Twelve strictly correlated electrons in a three-dimensional harmonic dot

In continuous three-dimensional space, twelve electrons have the angle-averaged density ρ of oscillator orbitals of unit length. By radial nodes and angular momentum, the occupations are 2 in (0, 0), 6 in (0, 1) and 4 in (0, 2). Pairs at distance d repel with w = 1/d. V is the least mean repulsion of any plan, a joint distribution of the 12 positions with density ρ.

Bounds on V and on integrals are rounded outwards (lower ones down, upper ones up), and percentages come from the printed numbers unless stated otherwise. The tangent's constant term is rounded down.

For a closed-form bound, project each position stereographically to a unit vector X in four dimensions, with r = 1.4 on the equator. Then 1/d = cc′/|X − X′| for c² = 2.8/(1.96 + r²). By its tangent in |X − X′|² near 1.5², 1/|X − X′| is at least 0.7037 + 0.2963 X·X′. The pair sums are squares of Σc and ΣcX less self-terms, and a mean square is at least the squared mean. With ∫ρc ≥ 9.808, ∫ρc² ≤ 8.272 and |∫ρcX| ≥ 0.24, this gives V ≥ ½[0.7037(9.808² − 8.272) + 0.2963(0.24² − 8.272)] ≥ 29.7.

Upper bounds. The mean number N(r) within r is 1, 2, … at r = 0.812, 1.01, 1.16, 1.29, 1.41, 1.52, 1.64, 1.76, 1.90, 2.07, 2.31. Cut ρ into 2400 thin shells of equal weight, deal them into 200 equally likely configurations, optimize each one's angles and rotate it at random. Placing electrons at N(r) = t, 1 + t, 2 + t, … for 0 < t < 1 gives V ≤ 31.699, the zigzag t, 2 − t, 2 + t, 4 − t, 4 + t, … gives 31.658, and annealing the deal gives 31.644 (11 s).

Lower bounds. Suppose w ≥ g = u(r) + u(r′) + Σ_{l≤L} K_l(r, r′) P_l(cos θ) at all radii and mutual angles θ, where each kernel K_l is positive semidefinite. Summed over all pairs and self-pairs, its term is a sum of squared multipole moments, which average at least those of ρ (zero for l > 0). So V ≥ 11∫ρu + ½∬ρρK₀ − ½Σ∫ρK_l(r, r). A semidefinite program finds g in 20 radial splines, and interval arithmetic checks it everywhere, lowering it slightly where needed. Gaps to the best plan are relative to its repulsion:
L | unknowns | V ≥ | gap | time | g at r = r′ = 1.5
0 | 210 | 22.728 | 28% | 5 s | 0.333
1 | 420 | 29.739 | 6.0% | 9 s | 0.470 + 0.206 cos θ
2 | 630 | 31.112 | 1.7% | 8 s | 0.513 + 0.268 cos θ + 0.089 P₂
3 | 840 | 31.578 | 0.21% | 12 s | 0.540 + 0.319 cos θ + 0.149 P₂ + 0.048 P₃
4 | 1050 | 31.612 | 0.10% | 13 s | 0.550 + 0.337 cos θ + 0.173 P₂ + 0.068 P₃ + 0.015 P₄
6 | 1470 | no gain | 0.10% | 20 s | 0.550 + 0.338 cos θ + 0.174 P₂ + 0.068 P₃ + 0.015 P₄
Terms of g under 0.0005 in size are left out.

So 31.612 ≤ V ≤ 31.644. What follows is uncertified. In the best plan, multipole fluctuations account for 7% of the unrounded gap (l = 1), 9% (l = 2), 6% (l = 3) and 8% (l = 4). The rest is any other l, w − g on the plan's pairs, and discretization.

The bound's derivative approximates the Kantorovich potential v = δV/δρ; a trap −v would balance the repulsion. The last three columns are averages over the best plan, for an electron at r and for the count within r:
r | N(r) | ρ | v − v(2.8) | r² × outward force | distance to nearest neighbour | count's variance
0.49 | 0.20 | 0.43 | 3.68 | 0.22 | 1.4 | 0.16
0.69 | 0.59 | 0.46 | 3.46 | 0.62 | 1.4 | 0.24
0.98 | 1.81 | 0.47 | 3.03 | 1.64 | 1.4 | 0.34
1.2 | 3.28 | 0.42 | 2.63 | 2.74 | 1.4 | 0.63
1.3 | 4.09 | 0.39 | 2.44 | 3.29 | 1.4 | 0.19
1.5 | 5.81 | 0.31 | 2.05 | 4.36 | 1.5 | 0.24
1.6 | 6.68 | 0.27 | 1.85 | 4.86 | 1.5 | 0.76
1.7 | 7.52 | 0.22 | 1.66 | 5.36 | 1.6 | 0.68
1.9 | 9.02 | 0.15 | 1.30 | 6.38 | 1.5 | 1.39
2.1 | 10.17 | 0.088 | 0.962 | 7.17 | 1.6 | 0.93
2.5 | 11.48 | 0.024 | 0.372 | 8.32 | 1.9 | 0.25
2.8 | 11.84 | 0.0070 | 0 | 9.04 | 2.2 | 0.13

How closely the rounded series for g follow w at r = r′ = 1.5 (rounded and not yet lowered, they can slightly exceed it):
θ | w | L = 1 | L = 2 | L = 4 | L = 6
15° | 2.554 | 0.669 | 0.852 | 1.096 | 1.098
30° | 1.288 | 0.648 | 0.801 | 0.972 | 0.974
45° | 0.871 | 0.616 | 0.725 | 0.813 | 0.814
60° | 0.667 | 0.573 | 0.636 | 0.663 | 0.663
75° | 0.548 | 0.523 | 0.547 | 0.547 | 0.547
90° | 0.471 | 0.470 | 0.469 | 0.469 | 0.469
105° | 0.420 | 0.417 | 0.408 | 0.419 | 0.419
120° | 0.385 | 0.367 | 0.368 | 0.385 | 0.385
150° | 0.345 | 0.292 | 0.337 | 0.345 | 0.344
180° | 0.333 | 0.264 | 0.334 | 0.333 | 0.333

Each program's dual is a relaxed pair distribution. In any plan 12 + 2⟨Σ_{i<j} P_l(cos θ)⟩ is a mean square, but these distributions need to keep it nonnegative only for l ≤ L:
l | L = 1 | L = 2 | L = 4 | L = 6 | plan
1 | 0.2 | 0.1 | 0.01 | 0.01 | 0.1
2 | −50 | 1.1 | 1.4 | 1.4 | 1.5
3 | 29 | −41 | 0.9 | 0.9 | 0.8
4 | 53 | 63 | 1.1 | 1.0 | 1.7
5 | −7 | 2.4 | 23 | 23 | 25
6 | −15 | 35 | 29 | 29 | 20

Some of the plan's configurations, as radii and angles from the outermost, with their repulsion before rounding:
2.9 at 0°, 1.9 at 175°, 1.8 at 78°, 1.8 at 109°, 1.7 at 96°, 1.7 at 93°, 1.4 at 119°, 1.4 at 121°, 1.2 at 47°, 1.2 at 49°, 1.1 at 47°, 0.40 at 148°: repulsion 31.7
2.7 at 0°, 2.0 at 171°, 1.9 at 81°, 1.9 at 105°, 1.7 at 109°, 1.6 at 76°, 1.4 at 112°, 1.3 at 62°, 1.2 at 128°, 1.2 at 50°, 0.96 at 38°, 0.56 at 138°: repulsion 31.7
2.4 at 0°, 2.4 at 86°, 2.0 at 173°, 1.9 at 100°, 1.6 at 113°, 1.6 at 68°, 1.5 at 111°, 1.4 at 64°, 1.1 at 127°, 1.1 at 48°, 0.96 at 48°, 0.65 at 131°: repulsion 31.6
2.4 at 0°, 2.4 at 116°, 1.8 at 141°, 1.8 at 75°, 1.8 at 138°, 1.8 at 75°, 1.4 at 58°, 1.3 at 80°, 1.3 at 78°, 1.1 at 121°, 0.76 at 23°, 0.73 at 140°: repulsion 31.6
2.5 at 0°, 2.3 at 116°, 1.8 at 143°, 1.8 at 76°, 1.8 at 137°, 1.8 at 74°, 1.4 at 57°, 1.3 at 82°, 1.3 at 76°, 1.1 at 121°, 0.79 at 24°, 0.69 at 141°: repulsion 31.6